Closed-walk bounds for the Γ-matrix Kitaev model on a four-coordinated hexagonal net, K = (3, 2)

Spins 3/2, each with five anticommuting Hermitian matrices Γ that square to 1, sit on an infinite four-coordinated hexagonal net. Its 3D cell has six sites (A1 to A6), and A5(0,0,−1) is A5 shifted by (0,0,−1) cells. Each cell's twelve bonds form two symmetry classes:
class 1, K₁ = 3: A1–A2, A1–A5, A2–A5(0,0,−1), A3–A4, A3–A6, A4–A6(0,0,1) (making chains)
class 2, K₂ = 2: A1–A4(−1,0,0), A1–A4(−1,0,−1), A2–A3, A2–A3(0,0,−1), A5–A6(0,1,0), A5–A6(0,1,1) (making chains)
A site uses a different Γ for each of its bonds in H = Σ K ΓᵢΓⱼ. Bound the ground-state energy per site, e, without assuming a flux sector.

Bounds are rounded outwards (lower ones down, upper ones up), and a tiny safety margin can shift even round values. Gaps come from the printed bounds.

Kitaev's mapping turns H into free Majorana fermions with conserved bond signs uᵢⱼ = −uⱼᵢ = ±1. For the best signs, e = −⟨|ε|⟩/2, averaged over the eigenvalues ε of Mᵢⱼ = iKuᵢⱼ. Row sums show |ε| ≤ 10. The moments μₙ = ⟨εⁿ⟩ count closed walks, and odd loops cancel against their reverses. Let w₁, w₂, w₃ be the mean product of iu around these loops, from −1 (π flux) to 1:
w₁: A1–A2–A3–A2(0,0,1)–A1(0,0,1)–A4(−1,0,0), six hexagons a cell
w₂: A1–A2–A3–A4–A6(0,0,1)–A3(0,0,1)–A2(0,0,1)–A5, six octagons a cell
w₃: A2–A3–A4–A6(0,0,1)–A5(0,−1,0)–A6–A4(0,0,−1)–A3(0,0,−1), six octagons a cell
With ΣK² = 26 at A1,
  μ₂ = 26
  μ₄ = 1158
  μ₆ = 60788 + 1728w₁
  μ₈ = 3467782 + 281088w₁ + 46656w₂ + 20736w₃
  μ₁₀ = 208062396 + 31253760w₁ + 8281440w₂ + 3810240w₃ + 927360v
where −1 ≤ v ≤ 1 averages the 42 further loops a cell that 10 steps can trace.

Cauchy–Schwarz gives e ≥ −√μ₂/2 ≥ −2.5496. An even polynomial that touches t = |ε| from above at 3 and 8 uses more:
  83520 + 13465t² − 170t⁴ + t⁶ − 63888t = (t − 3)²(t − 8)²(145 + 22t + t²) ≥ 0.
Averaging gives 63888⟨|ε|⟩ ≤ 297538 + 1728w₁, which is at most 299266, at w₁ = 1. So e ≥ −13603/5808 > −2.3422.

For a trial sector, take u = 1 along each bond as listed, but −1 on A2–A3, repeated in every cell. Then w₁ = −1/3, w₂ = −1 and w₃ = −1/3, and this sector has μ₄ = 1158 and μ₆ = 60212. Hölder's inequality gives e ≤ −√(μ₂³/μ₄)/2 ≤ −1.9479, and polynomials under |ε| of degree 8, 12 and 32 give −2.1592, −2.2010 and −2.2566. An uncertified band sum is −2.2616.

Any even polynomial above |ε| on [0, 10] bounds e from below once every loop is given its worst flux. A linear program picks one of each degree, and Sturm's theorem checks it. The last two columns describe the uncertified optimum, and like the gap they use the loop relations.
degree | loop types | e ≥ | with loop relations | relative gap to −2.2566 | touches at t | w₁, w₂, w₃
2 | 0 | −2.5496 | −2.5496 | 13% | 5.1 | –
4 | 0 | −2.4332 | −2.4332 | 7.8% | 4.4, 10.0 | –
6 | 1 | −2.3366 | −2.3366 | 3.5% | 3.2, 7.5 | 1
8 | 3 | −2.3236 | −2.3195 | 2.8% | 2.9, 7.1, 10.0 | 1, −1, 1
10 | 8 | −2.3075 | −2.2941 | 1.7% | 2.3, 5.7, 8.2 | 1, −1, 1
12 | 36 | −2.3065 | −2.2872 | 1.4% | 2.1, 5.4, 8.0, 10.0 | 1, −1, 1
14 | 174 | −2.3065 | −2.2801 | 1.0% | 2.0, 4.8, 7.1, 8.3 | 0.33, −0.67, −0.33
Two loops of type 1 merge into one of type 3, whose sign is their product. That relation requires 2w₁ − w₃ ≤ 1. Without the relations, the optimum at degree 8 has w₁ = 1 and w₃ = −1, which makes the left side 3.

The best lower bound is the table's entry for degree 14 with loop relations, from a separate polynomial that isn't printed. So −2.2801 ≤ e ≤ −2.2566. The 0.0235 between the bounds is too wide for this energy argument to fix the sign of w₁, w₂ or w₃.